Exactly solvable pieces for the spin-1 Heisenberg model on the bond-decorated Shastry–Sutherland lattice, J = (1, 3/4, 1/2)

Spins 1 sit on the infinite Shastry–Sutherland lattice with an extra site on every bond. Its 2D cell has 14 sites (A1 to A4, B1 to B8, C1, C2), and B6(0,−1) is B6 shifted by (0,−1) cells. Each cell's 20 bonds form three symmetry classes:
class 1, J₁ = 1: A1–B3, A1–B4, A2–B2, A2–B5, A3–B6(0,−1), A3–B8, A4–B1, A4–B7 (making three-site paths)
class 2, J₂ = 3/4: A1–B1, A1–B2, A2–B4(1,0), A2–B6, A3–B5, A3–B7, A4–B3(0,−1), A4–B8(−1,0) (making three-site paths)
class 3, J₃ = 1/2: A1–C1, A2–C2, A3–C1(1,−1), A4–C2 (making three-site paths)
H = Σ J Sᵢ·Sⱼ counts each bond once, with ħ = 1. Bound the ground-state energy per site, e.

Decimal bounds are rounded outwards (lower ones down, upper ones up). Gaps and percentages come from the printed numbers.

Let cₖ be the mean of ⟨S·S⟩ over class k. The classes have 4/7, 4/7 and 2/7 bonds per site, so e = (4/7)c₁ + (3/7)c₂ + (1/7)c₃. An operator inequality on a small piece, averaged over its symmetry copies, constrains c₁, c₂ and c₃ in any state. Minimizing e under such constraints gives a lower bound. A piece's sites are numbered as listed, and a sum of spins shares its letter with its quantum number.

Single bonds allow −2 ≤ c₁, c₂, c₃ ≤ 1, so e ≥ −16/7, with the optimum c = (−2, −2, −2).

Stars.
(a) On the four-arm star {A1, B1, B2, B3, B4}, K = S₂+S₃+S₄+S₅ and T = S₁+K give S₁·K = (1/2)T(T+1) − (1/2)K(K+1) − 1, with minimum −5 at (K, T) = (4, 3) (next −4 at (3, 2), then −3 at (2, 1)). Its bonds 1–4, 1–5 (class 1) and 1–2, 1–3 (class 2) give 2c₁ + 2c₂ ≥ −5, which the last optimum's −8 violates.
(b) The four-arm star {A1, B1, B3, B4, C1} has the levels of (a). Its bonds 1–3, 1–4 (class 1), 1–2 (class 2) and 1–5 (class 3) give 2c₁ + c₂ + c₃ ≥ −5, which the last optimum's −8 violates.
By (a) and (b), e = (1/7)(2c₁ + 2c₂) + (1/7)(2c₁ + c₂ + c₃) ≥ −5/7 − 5/7 = −10/7, now at c = (−3/2, −1, −1).

Trial states give upper bounds.
Put B1, B2, B3, B4, B5, B6, B7, B8, C1 and C2 down and A1, A2, A3 and A4 up in every cell. Then 8 of 8, 8 of 8 and 4 of 4 bonds are antiparallel, so c = (−1, −1, −1) and e ≤ −8/7 < −1.1428.
On each antiparallel bond, with i up and j down, now apply exp(−2iθ SˣᵢSʸⱼ), and write s = sin θ, u = cos θ. These gates commute, and a partner of spin S shortens a site's mean spin by u^(2S). Summing 2S over a site's partners gives m = 10 (A1, A2, A3, A4) and 4 (B1, B2, B3, B4, B5, B6, B7, B8, C1, C2). With g = uᵐ⁻¹, a gated bond's ⟨S·S⟩ is multiplied by gᵢgⱼ + s(gᵢ + gⱼ):
  c₁ = −u¹² − su³ − su⁹
  c₂ = −u¹² − su³ − su⁹
  c₃ = −u¹² − su³ − su⁹
At s = 0.15, c ≈ (−1.15274, −1.15274, −1.15274) and e ≤ −1.3174.

Each row keeps the pieces above it, except in the last column. Gaps run from the exact fractions above to the −1.3174 of the gated state, relative to its magnitude.
pieces added | inequalities kept for these pieces (the strongest for each left side) | e ≥ | gap | e ≥ from these and single bonds
single bonds | 6 | −2.2858 | 74% | −2.2858
stars | 14 | −1.4286 | 8.4% | −1.4286
Of the inequalities kept in all rows together, twelve aren't printed above, as no bound in the table needs them.

So −1.4286 ≤ e ≤ −1.3174. The gated state leaves slack 0.3890 in (a) and 0.3890 in (b). Multiplied by 1/7 and 1/7, that is 50% and 50% of the gap of 0.1112. With e ≤ −1.3174, the inequalities above force c₁ ≤ −0.305; c₂ ≤ −0.110; c₃ ≤ 0.279.

Varying J₃ alone also uses:
  2c₃ ≥ −3, from equal weights on the two-arm star {C1, A1, A3(−1,1)}
  2c₁ + c₂ ≥ −4, from equal weights on the three-arm star {A1, B1, B3, B4}
  2c₁ + 2c₂ + c₃ ≥ −6, from equal weights on the five-arm star {A1, B1, B2, B3, B4, C1}
The bound is then a broken line:
J₃ | optimal c | e ≥
0 to 1 | (−3/2, −1, −1) | −9/7 − (2/7)J₃
1 to 2 | (−5/4, −1, −3/2) | −8/7 − (3/7)J₃